An infinite buckled honeycomb sheet of AlP, with a cell of 7.1 bohr and model ions

The sheet has two axes of 7.1 bohr at 120°, and each cell holds Al at (1/3, 2/3, 0.65) and P at (2/3, 1/3, −0.65), given as two fractions of those axes and a height z in bohr. The atoms are clamped model ions, with Z = 3, r_c = 1.15 for Al, and Z = 5, r_c = 0.9 for P. They repel as point charges, and attract an electron by −Z[erf(2r/r_c + 2) + erf(2r/r_c − 2)]/2r. Electrons, N = 8 per cell, move in all of three-dimensional space with kinetic energy p²/2 and repulsion 1/r (atomic units). Bound the ground-state energy per cell, e, in the limit of large periodic supercells. Then do the same for a second geometry (checkerboard sheet), with N = 8. That sheet has two perpendicular axes of 6.3 bohr, and each cell holds Al at (0, 0, 0) and P at (1/2, 1/2, 0), given as two fractions of those axes and a height z in bohr.

Bounds are rounded outwards (lower ones down, upper ones up). Gaps, percentages and bounds on energy differences come from the printed numbers.

From below. Replace the repulsion by erf(r/s)/r with s = 1.7, which is smaller and has a positive Fourier transform. Its energy then lies above its tangent at any reference charge (Onsager). Neutralize each ion by Gaussian clouds ∝ exp(−r²/w²), with the charges Al 1.6 (w = 2.5) + 1.4 (w = 2.4); P 5 (w = 1.7). The electrons become independent, and a cloud of charge q adds q erf(r/√(w² + s²))/r to its ion's potential, which makes it short-ranged:

r | 0.5 | 1 | 2 | 3 | 5
Al | 0.79 | 0.025 | −0.49 | −0.16 | −0.011
P | 1.3 | −0.90 | −0.60 | −0.13 | −0.0033

The constants per cell are −N/(s√π) = −2.655 for the electrons' self-energy, −6.104 for the clouds', and 0.848 from the leftover repulsions Σqq′ erfc(d/√(w² + w′² + s²))/d between sites at distance d. They come from these pairs, at unrounded d:

pair | d | number per cell | energy
Al–P | 4.300 | 3 | 0.802
Al–Al | 7.100 | 3 | 0.036
P–P | 7.100 | 3 | 0.007
Al–P | 8.301 | 3 | 0.003
others | – | – | 7×10⁻⁵

Neumann walls can only lower the levels, so cut space at a centred slab of thickness 14. Outside it the potential exceeds −0.0013, so nothing there lies below the Fermi level, −0.0959. Each screened ion's potential is negative from the walls on, so adding its mirror images lowers the potential inside and makes it periodic. Those bands are certified with 1560 cosine and plane waves, where a Schur complement for the others costs 0.0020, and on 121 k-points, where concavity in k costs 0.012. With both allowances they sum to at least −2.125, and the occupied ones, with all but the farthest waves' part of that complement, are:

band | near k = 0 | sampled range | electrons | energy
1 | −0.547 | −0.547 to −0.494 | 2 | −1.028
2 | −0.177 | −0.296 to −0.175 | 2 | −0.508
3 | −0.106 | −0.225 to −0.106 | 2 | −0.339
4 | −0.106 | −0.141 to −0.096 | 2 | −0.238
The energies total −2.113. Concavity, the farthest waves and rounding take off another 0.012.

From above. Take Bloch orbitals that vanish on the walls (1469 waves, periodic parts frozen around each of 36 k-points). Confining the electric field to the slab can only raise its energy (Thomson), which bounds the electrostatics by an Ewald sum over mirror images, whose cores only repel. The freezing damps exchange at separation r by no more than a factor 1 − (r/20)², and what lies beyond is negative and dropped.

trial state | kinetic | ions and Hartree ≤ | exchange ≤ | e ≤ | time
unpolarized | 3.001 | −8.901 | −2.073 | −7.97 | 21 s

The lower bound depends on the clouds as follows, each with its own s. The sums list the three constants in the order above, and gaps are relative to the trial state's exchange energy.

clouds | s | constants + bands | e ≥ | gap to −7.97, over 2.073 | time
points (w = 0) | 2.4 | −1.881 − 7.993 + 0.118 − 1.364 | −11.12 | 152% | 13 s
Al 3 (w = 2.5); P 5 (w = 1.7) | 1.7 | −2.655 − 6.085 + 0.883 − 2.180 | −10.04 | 100% | 17 s
Al 1.6 (w = 2.5) + 1.4 (w = 2.4); P 5 (w = 1.7) | 1.7 | −2.655 − 6.104 + 0.848 − 2.125 | −10.04 | 100% | 16 s

At fixed clouds, s trades two losses, measured here in the best trial state: the dropped repulsion erfc(r/s)/r, mirror images included, and the energy of the density's fluctuations about its mean.

s | dropped repulsion | fluctuations | constants + bands | e ≥
0.77 | 0.175 | 3.94 | −5.862 − 7.016 + 0.528 − 0.413 | −12.77
1.2 | 0.432 | 2.00 | −3.761 − 6.632 + 0.642 − 0.862 | −10.62
1.7 | 0.877 | 1.10 | −2.655 − 6.104 + 0.848 − 2.125 | −10.04
2.1 | 1.33 | 0.743 | −2.149 − 5.671 + 1.076 − 3.477 | −10.23
2.5 | 1.87 | 0.530 | −1.805 − 5.254 + 1.365 − 4.971 | −10.67

The walls can also be moved in. The spreads are the electrons' uncertified rms z.

slab | potential outside ≥ | e ≥ (Neumann) | spread | e ≤ (Dirichlet) | spread
9 | −0.058 | −10.09 | 1.57 | −7.90 | 1.48
11 | −0.015 | −10.05 | 1.56 | −7.95 | 1.55
14 | −0.0013 | −10.04 | 1.53 | −7.97 | 1.59

So −10.04 ≤ e ≤ −7.97, a gap of 0.259 per electron. Per cell it is 100% of the trial exchange energy and 26% of the upper bound's size. Narrowing the slab to 9 costs 0.05 below and 0.07 above. At s = 1.7 the two losses make up 42.4% and 53.1% of the gap, and the band sum's allowances 0.7%, which leaves 3.8% for the rest.

The second sheet. With s = 1.7 and the clouds Al 3 (w = 2.4); P 5 (w = 1.8), the pair terms include 0.912 from 4 Al–P at 4.455, 0.054 from 2 Al–Al at 6.300, 0.029 from 2 P–P at 6.300 and 0.002 from 2 Al–Al at 8.910. In a slab of 12, the floor outside is −0.0026 and the bands fill to −0.114:

band | parity | near k = 0 | sampled range | electrons | energy
1 | even in z | −0.611 | −0.611 to −0.512 | 2 | −1.130
2 | even in z | −0.166 | −0.372 to −0.166 | 2 | −0.614
3 | even in z | −0.162 | −0.311 to −0.114 | 2 | −0.395
4 | odd in z | −0.203 | −0.203 to −0.087 | 1.76 | −0.272
5 | even in z | −0.025 | −0.154 to 0.075 | 0.24 | −0.031
The energies total −2.442. Concavity, the farthest waves and rounding take off another 0.021.

trial state | kinetic | ions and Hartree ≤ | exchange ≤ | e ≤ | time
unpolarized | 3.095 | −8.926 | −2.085 | −7.91 | 10 s

clouds | s | constants + bands | e ≥ | gap to −7.91, over 2.085 | time
points (w = 0) | 2.4 | −1.881 − 7.993 + 0.119 − 1.440 | −11.20 | 158% | 1 s
Al 3 (w = 2.4); P 5 (w = 1.8) | 1.7 | −2.655 − 5.945 + 0.998 − 2.463 | −10.07 | 104% | 1 s

s | dropped repulsion | fluctuations | constants + bands | e ≥
0.77 | 0.183 | 3.93 | −5.862 − 6.763 + 0.602 − 0.553 | −12.58
1.2 | 0.459 | 2.00 | −3.761 − 6.422 + 0.741 − 1.098 | −10.54
1.7 | 0.946 | 1.10 | −2.655 − 5.945 + 0.998 − 2.463 | −10.07
2.1 | 1.46 | 0.748 | −2.149 − 5.546 + 1.283 − 3.895 | −10.31
2.5 | 2.06 | 0.536 | −1.805 − 5.158 + 1.647 − 5.496 | −10.82

slab | potential outside ≥ | e ≥ (Neumann) | spread | e ≤ (Dirichlet) | spread
7 | −0.15 | −10.23 | some at the floor | −7.68 | 1.25
10 | −0.015 | −10.08 | 1.40 | −7.89 | 1.44
12 | −0.0026 | −10.07 | 1.39 | −7.91 | 1.48

So −10.07 ≤ e ≤ −7.91, a gap of 0.270 per electron. Per formula unit, the second energy minus the first lies between −2.10 and 2.13, though the upper bounds alone differ by 0.06.